The best order of 6 unequal line charges on a ring

6 classical particles move on a circle of radius 1: 4 of kind A (charge q = 2), 1 of kind B (charge q = 3) and 1 of kind C (charge q = 4). A pair at chord distance r adds −qq′ ln r. Find the order in the ground state, and enclose its energy E₀.

Bounds, including the cost of other orders, are rounded outwards (lower ones down, upper ones up), and the closest rival's energy down and its slack up. Percentages come from the printed bounds.

Clusters first. Each pair is best off diametrically opposite, which gives AA 6 × (−2.7726), AB 4 × (−4.1589), AC 4 × (−5.5452), BC 1 × (−8.3178). So E₀ ≥ −63.77. The sum of a triple's three such pair energies has the minimum (certified as below) AAA −6.592 (×4), AAB −8.859 (×6), AAC −11.229 (×6), ABC −14.535 (×4). Each pair lies in 4 triples, and dividing the total by 4 gives E₀ ≥ −51.26. The 15 clusters of 4, divided by 6, give −43.52. The 6 clusters of 5, divided by 4, give −38.13.

In a fixed cyclic order a pair's angle θ stays between 0 and 2π, and with r = 2 sin(θ/2) its energy has a second derivative of at least (1/4)qq′. Under shifts δ with Σqδ = 0, the pairs' Taylor terms ½ × (1/4)qq′(δ − δ′)² add up to (15/8)Σqδ², as Σq = 15. So trial angles with net torques G (per radian) bound their whole order by E ≥ E_trial − Σ (2/15)G²/q. Take AABAAC at 0, 50.5, 110.4, 170.2, 220.8, 290.4 degrees. For each later particle, a row gives the distance, the pair energy and the torque on that particle, each calculated from the angles.
A₁ | 0.8531, 0.635338, 4.2406 | 1.6423, −2.97658, 2.0851 | 1.9927, −2.757943, 0.1715 | 1.8746, −2.513504, −0.7438 | 1.1414, −1.058235, −5.7552
A₂ | 0.9985, 0.009078, 5.2066 | 1.7294, −2.19116, 1.1617 | 1.9928, −2.758241, 0.1697 | 1.7329, −4.398476, −2.3047
B₃ | 0.997, 0.018175, 5.2172 | 1.6423, −2.97658, 2.0851 | 2, −8.317766, 0
A₄ | 0.8547, 0.627945, 4.231 | 1.7338, −4.402494, 2.3001
A₅ | 1.1414, −1.058235, 5.7552
particle | G | slack
A₁ | 0.0018 | 2.2×10⁻⁷
A₂ | 0.0073 | 3.6×10⁻⁶
B₃ | −0.0106 | 5.0×10⁻⁶
A₄ | 0.0193 | 2.5×10⁻⁵
A₅ | −0.0132 | 1.2×10⁻⁵
C₆ | −0.0046 | 7.1×10⁻⁷
The rows' pair energies sum to −8.670924 − 9.338799 − 11.276171 − 3.774549 − 1.058235. The minimum for AABAAC is therefore in [−34.118725, −34.118678].

trial for AABAAC | lower | upper | gap/(Σ_pairs qq′)
equal spacing | −34.8 | −33.6 | 1.3%
equilibrium rounded to 5° | −34.1205 | −34.1177 | 0.0030%
equilibrium rounded to 1° | −34.1223 | −34.1164 | 0.0064%
equilibrium rounded to 0.1° | −34.118725 | −34.118678 | 5.1×10⁻⁵%
Here Σ_pairs qq′ = 92. Measured from the final upper bound, the cluster bounds leave 32%, 19%, 10% and 4.4%.

The closest rival, AAABAC, taken at 0, 50.1, 99.9, 159.7, 220.4, 290.4, has the torques −0.0064, 0.008, −0.0029, −0.0065, −0.012, 0.0198, so it can't go below its energy less its slack, −34.11300 − 0.00004 = −34.11304. Certifying all 3 orders (up to rotation and reflection) at their equilibria, in interval arithmetic, took under 0.01 s.
rank | order | spacings, each to the nearest degree | E, at least
1 | AABAAC | 51, 60, 60, 51, 70, 70 | −34.118695
2 | AAABAC | 50, 50, 60, 61, 70, 70 | −34.11302
3 | AAAABC | 50, 49, 50, 60, 81, 70 | −34.0815
The first equilibrium's energy is at most −34.118694. So −34.118695 ≤ E₀ ≤ −34.118694, and the ground state is AABAAC. Any inequivalent order costs at least 0.0056 more, about 0.0061% of Σ_pairs qq′.